Building the Kantorovich potential of five electrons on 11 sites of a square lattice

A finite lattice model has five electrons, at most one per site. The sites are A (1,0), B (2,0), C (3,0), D (4,0), E (0,1), F (1,1), G (2,1), H (3,1), J (1,2), K (2,2), L (3,2):

    A B C D
  E F G H
    J K L

The Coulomb pair energy 100/r is rounded to w = 100, 71, 50, 45, 35, 33, 32, 28, 24 at squared distances r² = 1, 2, 4, 5, 8, 9, 10, 13, 17. The mean occupations are ρ = A 0.8, B 0.4, C 0.2, D 0.6, E 0.4, F 0.6, G 0.2, H 0.4, J 0.6, K 0.2, L 0.6. A plan is a mixture of configurations (lists of occupied sites) with these means, and V is the least mean repulsion of any plan. No quantum state with these occupations has less.

The pair energies are
    B   C   D  E   F   G   H   J   K   L
A 100  50  33 71 100  71  45  50  45  35
B     100  50 45  71 100  71  45  50  45
C         100 32  45  71 100  35  45  50
D             24  32  45  71  28  35  45
E                100  50  33  71  45  32
F                    100  50 100  71  45
G                        100  71 100  71
H                             45  71 100
J                                100  50
K                                    100

Given any potential u on the sites, call a configuration's repulsion minus its sum of u its net energy. If c is the lowest of the 462 net energies, averaging gives V ≥ c + Σ u_i ρ_i. Start from the potential of ρ less the one unit of charge nearest the site (its own first), rounded: u = A 230, B 243, C 214, D 149, E 190, F 278, G 283, H 231, J 212, K 235, L 187. The lowest are ACEGK, ACGJL, BDEFK, with c = 580 − 230 − 214 − 190 − 283 − 235 = −572, so V ≥ −572 + 1091.6 = 519.6.

If every lowest configuration has at most k electrons in a set S, but ρ(S) > k, raising u on S by δ gains δ(ρ(S) − k), until a fuller configuration ties. Each step scans many sets for an S with a large gain. It lists the configurations that are lowest, then one that ties with them soonest and its present net energy. A site written twice counts double, and is raised by 2δ.
1. S = ABDEHJL has ρ = 3.8 but gets at most 3 from ACEGK, ACGJL, BDEFK. ADEGL has 4 there, at 477 − 230 − 149 − 190 − 283 − 187 = −562, so δ = 10. Now u = (240, 253, 214, 159, 200, 278, 283, 241, 222, 235, 197), c = −602, V ≥ 527.6.
2. S = ABCDEFHJL has ρ = 4.6 but gets 4 from ACGJL, ADEGL, ADEHK, ADGJL, BDEFK. BDEFL has 5 there, at 489 − 253 − 159 − 200 − 278 − 197 = −598, so δ = 4. Now u = (244, 257, 218, 163, 204, 282, 283, 245, 226, 235, 201), c = −618, V ≥ 530.
3. S = AB has ρ = 1.2 but gets 1 from ACGJL, ADEGL, ADEHK, ADGJL, BDEFK, BDEFL, BDFJL. ABDJL has 2 there, at 481 − 244 − 257 − 163 − 226 − 201 = −610, so δ = 8. Now u = (252, 265, 218, 163, 204, 282, 283, 245, 226, 235, 201), c = −626, V ≥ 531.6.
4. S = ABCDEFGHJ has ρ = 4.2 but gets 4 from ABDJL, ACGJL, ADEGL, ADEHK, ADGJL, BDEFK, BDEFL, BDFJL. BDEHJ has 5 there, at 483 − 265 − 163 − 204 − 245 − 226 = −620, so δ = 6. Now u = (258, 271, 224, 169, 210, 288, 289, 251, 232, 235, 201), c = −650, V ≥ 532.8.
5. S = AF has ρ = 1.4 but gets at most 1 from ABDJL, ACGJL, ADEGL, ADEHK, ADGJL, BDEFK, BDEFL, BDEHJ, BDFJL. ADFHK has 2 there, at 553 − 258 − 169 − 288 − 251 − 235 = −648, so δ = 2. Now u = (260, 271, 224, 169, 210, 290, 289, 251, 232, 235, 201), c = −652, V ≥ 533.6.
6. S = AEFJ has ρ = 2.4 but gets 2 from ABDJL, ACGJL, ADEGL, ADEHK, ADFHK, ADGJL, BDEFK, BDEFL, BDFJL. ACEJL has 3 there, at 476 − 260 − 224 − 210 − 232 − 201 = −651, so δ = 1. Now u = (261, 271, 224, 169, 211, 291, 289, 251, 233, 235, 201), c = −654, V ≥ 534.
7. S = ABEFGHJKL has ρ = 4.2 but gets 4 from ABDJL, ACEJL, ACGJL, ADEGL, ADEHJ, ADEHK, ADFHK, ADGJL, BDEFK, BDEFL, BDFJL. ABEHK has 5 there, at 576 − 261 − 271 − 211 − 251 − 235 = −653, so δ = 1. Now u = (262, 272, 224, 169, 212, 292, 290, 252, 234, 236, 202), c = −658, V ≥ 534.2.
8. S = AABEFFGJ has ρ = 4.4 but gets at most 4 from ABDJL, ABEHK, ACEJL, ACGJL, ADEGL, ADEHJ, ADEHK, ADFHK, ADGJL, BDEFK, BDEFL, BDFJL. ABEHJ has 5 there, at 576 − 262 − 272 − 212 − 252 − 234 = −656, so δ = 2. Now u = (266, 274, 224, 169, 214, 296, 292, 252, 236, 236, 202), c = −666, V ≥ 535.
9. S = AABEFFGJKL has ρ = 5.2 but gets at most 5 from ABDJL, ABEHJ, ABEHK, ACEJL, ACGJL, ADEGL, ADEHJ, ADFHK, ADGJL, BDEFK, BDEFL, BDFJL. ACFJL has 6 there, at 560 − 266 − 224 − 296 − 236 − 202 = −664, so δ = 2. Now u = (270, 276, 224, 169, 216, 300, 294, 252, 238, 238, 204), c = −676, V ≥ 535.4.

The lowest configurations can now be mixed into ρ, and such a plan attains the bound:
probability | configuration | repulsion | sum of u
0.2 | ABEHJ | 100 + 71 + 45 + 50 + 45 + 71 + 45 + 33 + 71 + 45 = 576 | 1252
0.2 | ACFJL | 50 + 100 + 50 + 35 + 45 + 35 + 50 + 100 + 45 + 50 = 560 | 1236
0.2 | ADEGL | 33 + 71 + 71 + 35 + 24 + 45 + 45 + 50 + 32 + 71 = 477 | 1153
0.2 | ADFHK | 33 + 100 + 45 + 45 + 32 + 71 + 35 + 50 + 71 + 71 = 553 | 1229
0.2 | BDFJL | 50 + 71 + 45 + 45 + 32 + 28 + 45 + 100 + 45 + 50 = 511 | 1187
Hence V = 0.2·576 + 0.2·560 + 0.2·477 + 0.2·553 + 0.2·511 = 535.4, which is 124.96 below the mean field, Σ_{i<j} w_ij ρ_i ρ_j = 660.36. Relative to that 124.96, the gap was 13% initially, 4.3% after step 2, 1.4% after step 5, 0.96% after step 7 and 0.32% after step 8.

An error in the potential leaves the bound valid, at this price:
change | a lowest configuration | change in c | change in Σ u_i ρ_i | loss
u_A + 5 | ABDJL | −5 | 4 | 1
u_A − 5 | BDEFK | 0 | −4 | 4
u_F + 5 | ACFJL | −5 | 3 | 2
u_F − 5 | ABDJL | 0 | −3 | 3
u_L + 5 | ABDJL | −5 | 3 | 2
u_L − 5 | ABEHJ | 0 | −3 | 3
u_E + 5 | ABEHJ | −5 | 2 | 3
u_E − 5 | ABDJL | 0 | −2 | 2